Energy bounds for the spin-½ transverse-field Ising chain with period-doubling bonds

An infinite chain has spins Sₙ of length ½ (ħ = 1). A bond of type A adds −SˣₙSˣₙ₊₁ to H, and one of type B adds −0.75 SˣₙSˣₙ₊₁. Each site adds −0.25 Sᶻₙ. The letters are those of the infinite word that A → AB, B → AA generates. Bound the ground-state energy per site, e.

Bounds are rounded outwards (lower ones down, upper ones up). Gaps come from the printed bounds.

The word begins ABAAABABABAAABAAABAAABAB. The letter counts transform by [[1, 2], [1, 0]], with leading eigenvalue 2, so A and B have frequencies 2/3 and 1/3. Counting longer words in the substituted ones gives theirs likewise. Share each term equally among the windows of three spins that hold it. H is the sum of the windows' operators, so e is at least the mean of their lowest levels.

bonds | frequency | operator | lowest level
AA | 1/3 | −0.5 Sˣ₁Sˣ₂ − 0.5 Sˣ₂Sˣ₃ − (1/12) Sᶻ₁ − (1/12) Sᶻ₂ − (1/12) Sᶻ₃ | −0.2715
AB | 1/3 | −0.5 Sˣ₁Sˣ₂ − 0.375 Sˣ₂Sˣ₃ − (1/12) Sᶻ₁ − (1/12) Sᶻ₂ − (1/12) Sᶻ₃ | −0.2440
BA | 1/3 | −0.375 Sˣ₁Sˣ₂ − 0.5 Sˣ₂Sˣ₃ − (1/12) Sᶻ₁ − (1/12) Sᶻ₂ − (1/12) Sᶻ₃ | −0.2440

So e ≥ −0.2532.

On four spins equal shares give −0.2507. Shares may depend on the word, if they still add up along the chain. These optimized and rounded ones do better:

bonds | frequency | operator | lowest level
AAA | 1/6 | −0.26 Sˣ₁Sˣ₂ − 0.48 Sˣ₂Sˣ₃ − 0.26 Sˣ₃Sˣ₄ − 0.04 Sᶻ₁ − 0.08 Sᶻ₂ − 0.1 Sᶻ₃ − 0.03 Sᶻ₄ | −0.2673
AAB | 1/6 | −0.26 Sˣ₁Sˣ₂ − 0.5 Sˣ₂Sˣ₃ − 0.19 Sˣ₃Sˣ₄ − 0.04 Sᶻ₁ − 0.1 Sᶻ₂ − 0.1 Sᶻ₃ − 0.03 Sᶻ₄ | −0.2591
ABA | 1/3 | −0.24 Sˣ₁Sˣ₂ − 0.36 Sˣ₂Sˣ₃ − 0.24 Sˣ₃Sˣ₄ − 0.02 Sᶻ₁ − 0.1 Sᶻ₂ − 0.08 Sᶻ₃ − 0.03 Sᶻ₄ | −0.2276
BAA | 1/6 | −0.2 Sˣ₁Sˣ₂ − 0.5 Sˣ₂Sˣ₃ − 0.26 Sˣ₃Sˣ₄ − 0.02 Sᶻ₁ − 0.1 Sᶻ₂ − 0.1 Sᶻ₃ − 0.03 Sᶻ₄ | −0.2578
BAB | 1/6 | −0.2 Sˣ₁Sˣ₂ − 0.52 Sˣ₂Sˣ₃ − 0.19 Sˣ₃Sˣ₄ − 0.02 Sᶻ₁ − 0.12 Sᶻ₂ − 0.1 Sᶻ₃ − 0.03 Sᶻ₄ | −0.2501

So e ≥ −0.2483.

From above, cut the chain into blocks in symmetrized ground states, so that cut bonds average to zero. For example, open blocks have ground energies −0.354 for A, −0.313 for B, −0.857 for AAA, −0.808 for AAB, −0.804 for ABA and −0.760 for BAB. Optimized cuts give e ≤ −0.176 for blocks of up to 2 spins, −0.209 for 4, −0.218 for 6, −0.226 for 8, −0.229 for 10, −0.233 for 12 and −0.234 for 14. With up to six, the main blocks are AAABA (38% of the spins), ABAAA (38%) and ABABA (18%). After 10 substitutions A and B become blocks of 1024 and 1024 spins that tile the chain with the frequencies of A and B. On them, matrix-product states of bond dimension 16 have energies of at most −252.358 and −252.358, so the mean energy over the mean length gives e ≤ −0.24644.

In the optimized lower bounds below, each window may pass to the next any operator on their common spins, which can beat the shares printed above. A gap is the distance to −0.24644, as a fraction of |e| ≈ 0.24644.

spins | words | equal shares | gap | optimized | gap | time
3 | 3 | −0.2532 | 2.7% | −0.2507 | 1.7% | 0.09 s
4 | 5 | −0.2507 | 1.7% | −0.2481 | 0.67% | 0.2 s
5 | 6 | −0.2496 | 1.3% | −0.24716 | 0.29% | 0.3 s
6 | 8 | −0.2490 | 1.0% | −0.24686 | 0.17% | 2 s

Hence −0.24686 ≤ e ≤ −0.24644. The lower bound comes from the optimized windows of six spins in this table, by a separate certificate that is not printed.